Rabi model with a Kerr term: bounds on ⟨σz⟩

A doublet (σz = ±1, σ₊ = σ₋† = |↑⟩⟨↓|) couples to an untruncated oscillator a. In units of a's quantum,
H = a†a + 0.5σz + 0.1a†²a² + 0.4(a + a†)(σ₊ + σ₋).
Enclose ⟨σz⟩ in the lowest of the states that H connects to |0,↓⟩ (no quanta).

Bounds are rounded outwards (lower ones down, upper ones up), and pivots are rounded down. Widths come from the printed numbers.

aσ₊ annihilates |0,↓⟩, and a†σ₊ and a†σ₋ alternately generate |0,↓⟩, |1,↑⟩, |2,↓⟩, |3,↑⟩, |4,↓⟩, …. In this chain d(n) = ⟨n|H|n⟩ and β(n) = ⟨n−1|H|n⟩², counting sites from 0.
|2j,↓⟩: d(2j) = 2j − 0.5 + 0.1(2j)(2j−1) = 0.4j² + 1.8j − 0.5, β(2j) = 0.16(2j).
|2j+1,↑⟩: d(2j+1) = (2j+1) + 0.5 + 0.1(2j+1)(2j) = 0.4j² + 2.2j + 1.5, β(2j+1) = 0.16(2j+1).
Thus d = −0.5, 1.5, 1.7, 4.1, 4.7, 7.5, 8.5, 11.7, … and β = 0, 0.16, 0.32, 0.48, 0.64, 0.8, 0.96, 1.12, ….

The lowest state is a trial state for H + εσz, whose lowest level therefore obeys E(ε) ≤ E(0) + ε⟨σz⟩. So E(0) is needed from above, and E(±ε) from below. The state ψ = (100, −21, 5, −1) has Σψ² = 10467 and Σdψ² = −5000 + 661.5 + 42.5 + 4.1 = −4291.9, and the links subtract 2(2100√0.16 + 105√0.32 + 5√0.48) ≥ 1805.7, so ⟨H⟩ ≤ (−4291.9 − 1805.7)/10467 ≤ −0.5825. Its own value of σz, (−10000 + 441 − 25 + 1)/10467 ≈ −0.916, is no bound.

For ε = 0.05, d(2j) = 0.4j² + 1.8j − 0.55 and d(2j+1) = 0.4j² + 2.2j + 1.55. For any weight q > 0, a link can lower the energy by at most qψ(n)² + (β/q)ψ(n−1)², by a completed square. So H ≥ diag R, with R(n) = d(n) − q(n) − β(n+1)/q(n+1) and q(0) = 0. The weights q(2j) = 2j and q(2j+1) = 2j+1 give
R(2j) = 0.4j² + 1.8j − 0.55 − 2j − 0.16 = 0.4j² − 0.2j − 0.71,
R(2j+1) = 0.4j² + 2.2j + 1.55 − (2j+1) − 0.16 = 0.4j² + 0.2j + 0.39.
Beyond site 3, R(n) ≥ R(4) = 0.49 ≥ x = −0.6289, so there the pivots of H − x, eliminated inwards by p(n) = d(n) − x − β(n+1)/p(n+1), are at least q(n). From q(4) = 4, rounding down:
p(3): 4.7789 − 0.64/4 → 4.6189
p(2): 2.2789 − 0.48/4.6189 → 2.1749
p(1): 2.1789 − 0.32/2.1749 → 2.0317
p(0): 0.0789 − 0.16/2.0317 → 0.0001
All are positive, so E(0.05) ≥ −0.6289.

For ε = −0.05, d(2j) = 0.4j² + 1.8j − 0.45 and d(2j+1) = 0.4j² + 2.2j + 1.45. The same q gives R(2j) = 0.4j² − 0.2j − 0.61 and R(2j+1) = 0.4j² + 0.2j + 0.29. Beyond site 3, R(n) ≥ R(4) = 0.59 ≥ x = −0.5371, and from q(4) = 4:
p(3): 4.5871 − 0.64/4 → 4.4271
p(2): 2.2871 − 0.48/4.4271 → 2.1786
p(1): 1.9871 − 0.32/2.1786 → 1.8402
p(0): 0.0871 − 0.16/1.8402 → 0.0001
So E(−0.05) ≥ −0.5371.

Hence ⟨σz⟩ ≥ (−0.6289 + 0.5825)/0.05 = −0.928 and ⟨σz⟩ ≤ (−0.5825 + 0.5371)/0.05 = −0.908. With more digits in the energies:
last site kept | ε | lower | upper | width/range of σz
1 | ±0.1 | −0.99 | −0.84 | 0.075
1 | ±0.01 | −1.54 | −0.30 | 0.62
1 | ±0.001 | −7.1 | 5.3 | 6.2
3 | ±0.1 | −0.926 | −0.909 | 0.0085
3 | ±0.01 | −0.9200 | −0.9164 | 0.0018
3 | ±0.001 | −0.929 | −0.908 | 0.011
6 | ±0.1 | −0.926 | −0.909 | 0.0085
6 | ±0.01 | −0.9190 | −0.9174 | 8.0e-4
6 | ±0.001 | −0.91828 | −0.91811 | 8.5e-5

The curvature −E″(0) ≈ 0.15 adds about 0.15|ε| to the width at small ε, while errors in the energies are divided by |ε|. From the row with last site 6 and ε = ±0.001, −0.91828 ≤ ⟨σz⟩ ≤ −0.91811.